The magnetization curve of a spin-(3/2, ½, ½) Heisenberg strip with three sites, one square and two pentagons per cell

Each cell n ∈ ℤ has spins aₙ, bₙ and cₙ of lengths 3/2, ½ and ½ (ħ = 1), and

H = H₀ − h Sᶻ_total, with H₀ = Σₙ [0.75 (aₙ·bₙ + bₙ·cₙ₊₁ + cₙ·bₙ₊₁) + aₙ·aₙ₊₁ + bₙ·cₙ].

Bound M, the ground state's Sᶻ per cell, for h ≥ 0.

Bounds on energies, M and h are rounded outwards (lower ones down, upper ones up). Widths come from the printed bounds.

Let e(h) be the ground-state energy per cell. At h = 4, the translates of

K = 0.375 a₁·b₁ + 0.375 a₂·b₂ + a₁·a₂ + 0.5 b₁·c₁ + 0.5 b₂·c₂ + 0.75 b₁·c₂ + 0.75 c₁·b₂ − 2 aᶻ₁ − 2 aᶻ₂ − 2 bᶻ₁ − 2 bᶻ₂ − 2 cᶻ₁ − 2 cᶻ₂

add up to H. The lowest sectors of K begin at −7.464 for total Sᶻ = 2 (32 states), −8.0711 for 3 (17), −7.802 for 4 (6) and −6.5625 for 5 (1). So e(4) ≥ −8.072.

Below, L ≤ e comes in the same way from clusters of up to nine spins, with optimized weights. These are separate certificates, which are not printed, and L(4) = −7.78 improves on the bound from K. A matrix-product state with ⟨H₀⟩ ≤ ε and magnetization m (both rounded safely) gives e ≤ U = ε − hm, rounded up. Reversing all spins shows that M ≥ 0 for h > 0. A ground state at h is a trial state at h′, so (h′ − h)M ≤ U(h) − L(h′), and the best h′ on each side gives the last column. A cluster certificate proves M = 2.5 for h > 6.479.

h | ε | m | U | L | proved M
0 | −3.9385 | 0 | −3.9385 | −4.217 | within ±0.51
0.5 | −3.8914 | 0.2462 | −4.0145 | −4.288 | 0 to 0.68
1 | −3.7499 | 0.4333 | −4.1832 | −4.445 | 0 to 0.89
1.5 | −3.4613 | 0.6625 | −4.455 | −4.694 | 0.16 to 1.15
2 | −2.9852 | 0.9339 | −4.853 | −5.066 | 0.40 to 1.40
2.5 | −2.386 | 1.201 | −5.3885 | −5.603 | 0.69 to 1.60
3 | −1.8125 | 1.4105 | −6.044 | −6.244 | 0.97 to 1.74
3.5 | −1.2716 | 1.5773 | −6.7921 | −6.991 | 1.18 to 1.88
4 | −0.715 | 1.7258 | −7.6182 | −7.78 | 1.37 to 2.00
4.5 | −0.1162 | 1.8667 | −8.5163 | −8.694 | 1.52 to 2.13
5 | 0.5408 | 2.0051 | −9.4847 | −9.61 | 1.70 to 2.22
5.5 | 1.2653 | 2.1431 | −10.5217 | −10.639 | 1.82 to 2.30
6 | 2.0678 | 2.2826 | −11.6278 | −11.722 | 2.01 to 2.37
6.5 | 3.4375 | 2.5 | −12.8125 | −12.8125 | 2.5

The trial magnetization rises at every step of this grid until it saturates.

At h = 3, the rows 2 and 4 give (−5.066 + 6.044)/1 ≤ M ≤ (−6.044 + 7.78)/1. That interval depends on the cluster (a run of sites in the order a₁, b₁, c₁, a₂, …) as follows.

best of up to three clusters of each length, by the sum of both L | L(2) | L(4) | M(3) | width, as a part of saturation | time
a₁…c₂ | −5.483 | −8.072 | 0.56 to 2.03 | 59% | 0.1 s
a₁…a₃ | −5.125 | −7.789 | 0.91 to 1.75 | 34% | 0.8 s
a₁…b₃ | −5.075 | −7.78 | 0.96 to 1.74 | 31% | 2 s
first table (up to 9 spins) | −5.066 | −7.78 | 0.97 to 1.74 | 31% | 3 s

The rounded table can't prove an exactly flat plateau, but it limits how wide one can be. A state of magnetization M has ⟨H₀⟩ ≥ L + hM for every row of the first table. To be a ground state it must lie at or below every trial energy, which is possible only between the fields listed here for chosen values of M.

M | ⟨H₀⟩ ≥ | lowest h | highest h
1/2 | −3.944 | 0 | (−2.9852 + 3.944)/(0.9339 − 0.5) ≤ 2.21
3/2 | −1.741 | (−1.741 + 2.9852)/(1.5 − 0.9339) ≥ 2.19 | (−0.1162 + 1.741)/(1.8667 − 1.5) ≤ 4.44